Eight pairs in 24 levels of a triaxial oscillator, with a repulsion that is offset near the Fermi level

A grain has 24 twofold levels at ε₁, …, ε₂₄ = 0, 2.3, 4.6, 5.8, 6.9, 6.9, 8.1, 9.2, 9.2, 10.4, 11.5, 12.6, 13.8, 16.1, 16.1, 17.2, 18.4, 18.4, 19.6, 19.6, 20.7, 20.7, 21.9, 23. With b_i† creating a pair in level i and n_i = b_i†b_i = 0 or 1, H = Σ 2ε_i n_i − Σ G_ij b_i†b_j, where G_ij = 0.2 if both i and j lie in 7…10, and −0.2 otherwise. Bound the lowest energy E of 16 electrons that are all paired (735,471 states).

Bounds are rounded outwards (lower ones down, upper ones up). Gaps come from the printed numbers.

The best single filling of eight levels gives E ≤ 87.6 + 0.8 = 88.4. ⟨H⟩ is linear in the positive matrix P_ij = ⟨b_i†b_j⟩ of trace 8, and a single pair's energies are ≥ 0.16, 4.76, 9.34, 11.74, …, so E ≥ 8·0.16 = 1.28. Yang's cap of 8·17/24 = 17/3 on P's eigenvalues gives E ≥ (17/3)·0.16 + (7/3)·4.76 ≥ 12.01.

Projected BCS gives E ≤ 87.969, a gain of 0.431 on the single filling, and gaps are shares of that. Minimizing ⟨H⟩ under more and more conditions that every state obeys (⪰ 0 marks a Gram matrix) gives lower bounds:
(1) P ⪰ 0, ⟨n_i⟩ ≤ 1 and Σ⟨n_i⟩ = 8 (300 moments, 0.1 s): E ≥ 85.004, gap 688%. This optimum has |P(7,8)| = 0.68, above √((1 − ⟨n₇⟩)(1 − ⟨n₈⟩)) = √((1 − 1.00)(1 − 0.46)), which (2) forbids.
(2) Holes, ⟨b_i b_j†⟩ ⪰ 0 (300 moments, 0.2 s): E ≥ 87.780, gap 44%.
(3) Positive density matrices for all 276 sets of two levels (576 moments, 1 s): E ≥ 87.780, no gain to these digits.
(4) ⟨n_i n_j⟩ ⪰ 0 and Σ_j ⟨n_i n_j⟩ = 8⟨n_i⟩ (576 moments, 1 s): E ≥ 87.793, gap 41%. This optimum violates (5), with the eigenvalue −0.015 at k = 8.
(5) The 48 matrices ⟨m b_i†b_j + (1 − m) b_j b_i†⟩ ⪰ 0, with m = n_k or 1 − n_k and i, j ≠ k (576 moments, 3 s): E ≥ 87.798, gap 40%.
At (5), dropping (2) gives 87.790, (3) gives 87.781 and (4) gives 87.798.

Some of the moments at some of these optima (uncertified), beside the trial states':
optimum | (1) | (2) | (4) | (5) | projected BCS
⟨n₁⟩ | 1.00 | 1.00 | 1.00 | 1.00 | 1.00
⟨n₅⟩ | 1.00 | 0.99 | 0.99 | 0.99 | 1.00
⟨n₆⟩ | 1.00 | 0.99 | 0.99 | 0.99 | 1.00
⟨n₇⟩ | 1.00 | 0.97 | 0.97 | 0.97 | 0.97
⟨n₈⟩ | 0.46 | 0.50 | 0.50 | 0.50 | 0.50
⟨n₉⟩ | 0.46 | 0.50 | 0.50 | 0.50 | 0.50
⟨n₁₀⟩ | 0.07 | 0.04 | 0.03 | 0.03 | 0.03
⟨n₁₁⟩ | 0.00 | 0.005 | 0.004 | 0.004 | 0.002
⟨n₁₂⟩ | 0.00 | 0.002 | 0.002 | 0.002 | 0.001
⟨n₂₄⟩ | 0.00 | 0.0003 | 0.0003 | 0.0002 | 8×10⁻⁵
P(8,1) | −0.32 | −0.01 | −0.01 | −0.01 | −0.01
P(8,7) | 0.68 | 0.12 | 0.11 | 0.11 | 0.12
P(8,9) | 0.46 | 0.50 | 0.48 | 0.47 | 0.47
P(8,10) | 0.18 | 0.13 | 0.10 | 0.11 | 0.11
P(8,24) | 0.00 | −0.01 | −0.01 | −0.01 | −0.01
P's top eigenvalue | 3.16 | 1.24 | 1.20 | 1.20 | 1.20

So E is 87.798 to 87.969, with the lower bound from step (5), whose own certificate isn't printed. Other sectors are bounded by separate runs of step (5) and of the trial states. With levels 8 and 9 blocked by single electrons (energy 9.2 + 9.2) and seven pairs in the rest, the total is 88.419 to 88.444. Breaking that pair changes the energy by 0.450 to 0.646, against 0 without interaction. With levels 7 and 9 blocked by single electrons (energy 8.1 + 9.2) and seven pairs in the rest, the total is 89.502 to 89.541. Breaking that pair changes the energy by 1.533 to 1.743, against 1.1 without interaction.